Whole electrons as constraints: singlet BeS as its bond stretches, (6e, 7o)

The bond length is set to r = 1.75, 3.5, 4.4 and 5.6 Å. At each point H is the Coulomb Hamiltonian of 6 electrons in the 7 active orbitals of a ¹A₁ CASSCF/cc-pVDZ solution, with 7 inner orbitals (5 a₁, 1 b₁, 1 b₂) kept full. This finite model is defined by its integrals in double precision, and its lower bounds say nothing about the continuum.

The active orbitals are rotated to diagonalize their Löwdin population on one side of the bond, A (Be), assigned to A if that exceeds ½, and made natural within each side. At 5.6 Å, A has orbitals 1, 2 and 3 of these (C2v labels), where outer means beyond the valence shells:
1 (a₁): Be 2sσ
2 (b₁): Be 2pπ
3 (b₂): Be 2pπ
4 (b₂): S 3pπ
5 (b₁): S 3pπ
6 (a₁): S 3pσ
7 (a₁): outer S dδ

E(r) is H's lowest singlet eigenvalue, in millihartree (mEh) from −412.204 hartree, and the stretching energy is E(5.6 Å) − E(1.75 Å). Do the density-matrix lower bounds share out fractions of an electron, and what does it buy to forbid that?

Energy bounds are rounded outwards (lower ones down, upper ones up). The gaps and percentages that follow come from the printed numbers.

⟨H⟩ is linear in the one- and two-electron density matrices (the moments), so its minimum under conditions that every state obeys is a lower bound, here certified in interval arithmetic. The minimizing moments are called the optimum. With annihilators a, occupations n = a†a and their total N, ⟨B†B⟩ ≥ 0 for any linear combination B of monomials aa (D), a†a† (Q) or a†a (G). For aaa (T1) or a†aa (T2), the three-electron terms cancel in ⟨B†B + BB†⟩ ≥ 0. The moments are spin-invariant, and obey the sum rules ⟨X(N − 6)⟩ = ⟨XS_z⟩ = 0 for X = 1 or a†a.

A count K, meaning a sum of occupations with integer coefficients, has integer eigenvalues, so ⟨(K − j)(K − j − 1)⟩ ≥ 0 for every whole j. This cut is linear in the moments. It says that if ⟨K⟩ has the fractional part f, then K's variance is at least f(1 − f), where G only asks for 0.

Full CI gives a numerically exact trial state Ψ, and a stretching energy of 153.411 mEh. Each lower bound below is followed by its gap to the trial energy, as a share of that. N_A counts the active electrons on A, and is listed by its mean and variance (rounded and uncertified). A ! marks a variance that no state could have.
r | E ≤ | N_A in Ψ | E ≥ by DQG | its N_A | E ≥ by DQG+T1+T2 | its N_A
1.75 Å | 0.259 | 1.916, 0.752 | −14.54 (9.6%) | 1.923, 0.716 | −0.137 (0.26%) | 1.917, 0.747
3.5 Å | 153.062 | 1.971, 0.038 | 146.90 (4.0%) | 1.890, 0.046 ! | 152.543 (0.34%) | 1.959, 0.041
4.4 Å | 153.649 | 1.998, 0.003 | 151.50 (1.4%) | 1.955, 0.004 ! | 153.612 (0.024%) | 1.998, 0.003
5.6 Å | 153.670 | 2.000, 0.000 | 152.101 (1.0%) | 1.968, 0.000 ! | 153.647 (0.015%) | 2.000, 0.000
So at 5.6 Å, DQG shares the charge between the sides as no state or mixture of states could.

At 5.6 Å, Ψ has the leading weights |2002200⟩ 0.613, |2002020⟩ 0.152, |2000220⟩ 0.152, |0202200⟩ 0.027 (digits are occupations), and the mean occupations 1.84, 0.08, 0.08, 1.66, 1.66, 0.66, 0.01. The DQG optimum has 1.79, 0.09, 0.09, 1.68, 1.68, 0.67, 0.01. A search over coefficients 0 and ±1 now adds, at first one at a time, cuts that are violated by over 0.001 (n with no arrow counts both spins). Each line describes the optimum under the cuts above it, only the first few are shown, and a sum marked ≈ was taken before rounding. From DQG, each line's cut is the best of up to six tried, except an opening one for N_A.

From DQG, where E ≥ 152.101:
K = N_A = n₁ + n₂ + n₃ has the mean 1.787 + 0.091 + 0.091 ≈ 1.968 and, from its terms' variances and covariances, the variance 0.321 + 0.171 + 0.171 + 2(−0.162 − 0.162 − 0.008) ≈ 0.000, below 0.968×0.032 = 0.031 (in Ψ, 2.000 and 0.000). Imposing ⟨(K − 1)(K − 2)⟩ ≥ 0 gives E ≥ 153.487, with 88% of the gap closed.
K = n₁ + n₂↑ + n₃↓ has the mean 1.9189 and the variance 0.0717, below 0.9189×0.0811 = 0.0745 (in Ψ, 1.9196 and 0.0739). Imposing ⟨(K − 1)(K − 2)⟩ ≥ 0 gives E ≥ 153.500, with 89% of the gap closed so far.
K = n₁↑ + n₂↑ + n₃↑ + n₄↑ + n₅↑ + n₆↑ + n₇↓ − n₁↓ − n₂↓ − n₃↓ − n₄↓ − n₅↓ − n₇↑ has the mean 0.3329 and the variance 0.2203, below 0.3329×0.6671 = 0.2221 (in Ψ, 0.3315 and 0.2216). Imposing ⟨K(K − 1)⟩ ≥ 0 gives E ≥ 153.514, with 90% of the gap closed so far.
K = n₁ + n₂ + n₃ − n₇↓ has the mean 1.9956 and the variance 0.0033, below 0.9956×0.0044 = 0.0044 (in Ψ, 1.9959 and 0.0042). Imposing ⟨(K − 1)(K − 2)⟩ ≥ 0 gives E ≥ 153.529, with 91% of the gap closed so far.

At 3.5 Å, the orbitals are 1 [Be 2sσ, a₁], 2 [Be 2pπ, b₁], 3 [Be 2pπ, b₂], 4 [S 3pπ, b₁], 5 [S 3pπ, b₂], 6 [S 3pσ, a₁] and 7 [outer S dδ, a₁], with the first 3 on A. Ψ has the leading weights |2002200⟩ 0.609, |2002020⟩ 0.131, |2000220⟩ 0.131, |1002210⟩ 0.033, and the mean occupations 1.80, 0.08, 0.08, 1.70, 1.70, 0.62, 0.01. The DQG optimum has 1.68, 0.11, 0.11, 1.70, 1.70, 0.70, 0.01.

From DQG, where E ≥ 146.90:
K = N_A = n₁ + n₂ + n₃ has the mean 1.680 + 0.105 + 0.105 ≈ 1.890 and, from its terms' variances and covariances, the variance 0.346 + 0.175 + 0.175 + 2(−0.158 − 0.158 − 0.010) ≈ 0.046, below 0.890×0.110 = 0.098 (in Ψ, 1.971 and 0.038). Imposing ⟨(K − 1)(K − 2)⟩ ≥ 0 gives E ≥ 148.02, with 18% of the gap closed.
K = n₁ + n₂↑ + n₃↓ has the mean 1.839 and the variance 0.124, below 0.839×0.161 = 0.135 (in Ψ, 1.887 and 0.105). Imposing ⟨(K − 1)(K − 2)⟩ ≥ 0 gives E ≥ 148.62, with 28% of the gap closed so far.
K = n₄↑ + n₅↑ + n₇↑ has the mean 1.6965 and the variance 0.2066, below 0.6965×0.3035 = 0.2114 (in Ψ, 1.7036 and 0.2094). Imposing ⟨(K − 1)(K − 2)⟩ ≥ 0 gives E ≥ 148.70, with 29% of the gap closed so far.

The lower bounds after up to 14 such cuts each (at most 12 a round), with the share of each gap that the cut for N_A alone closes, and that all of them close (– if the search found none violated by over 0.001 at the start, or there was no gap):
r | DQG and cuts | N_A alone | all cuts | DQG+T1+T2 and cuts | N_A alone | all cuts
1.75 Å | −14.34 (9.5%) | – | 1.4% | −0.137 (0.26%) | – | –
3.5 Å | 148.70 (2.8%) | 18% (E ≥ 148.02) | 29% | 152.543 (0.34%) | – | –
4.4 Å | 152.996 (0.43%) | 63% (E ≥ 152.851) | 70% | 153.612 (0.024%) | – | –
5.6 Å | 153.529 (0.092%) | 88% (E ≥ 153.487) | 91% | 153.647 (0.015%) | – | –

At 5.6 Å, DQG with cuts (4.5 s, the whole search included) is still looser than DQG+T1+T2 without (1.7 s). In this orbital space the stretching energy is at least 152.101 − 0.259 = 151.842 mEh by DQG, and at least 153.647 − 0.259 = 153.388 by DQG+T1+T2.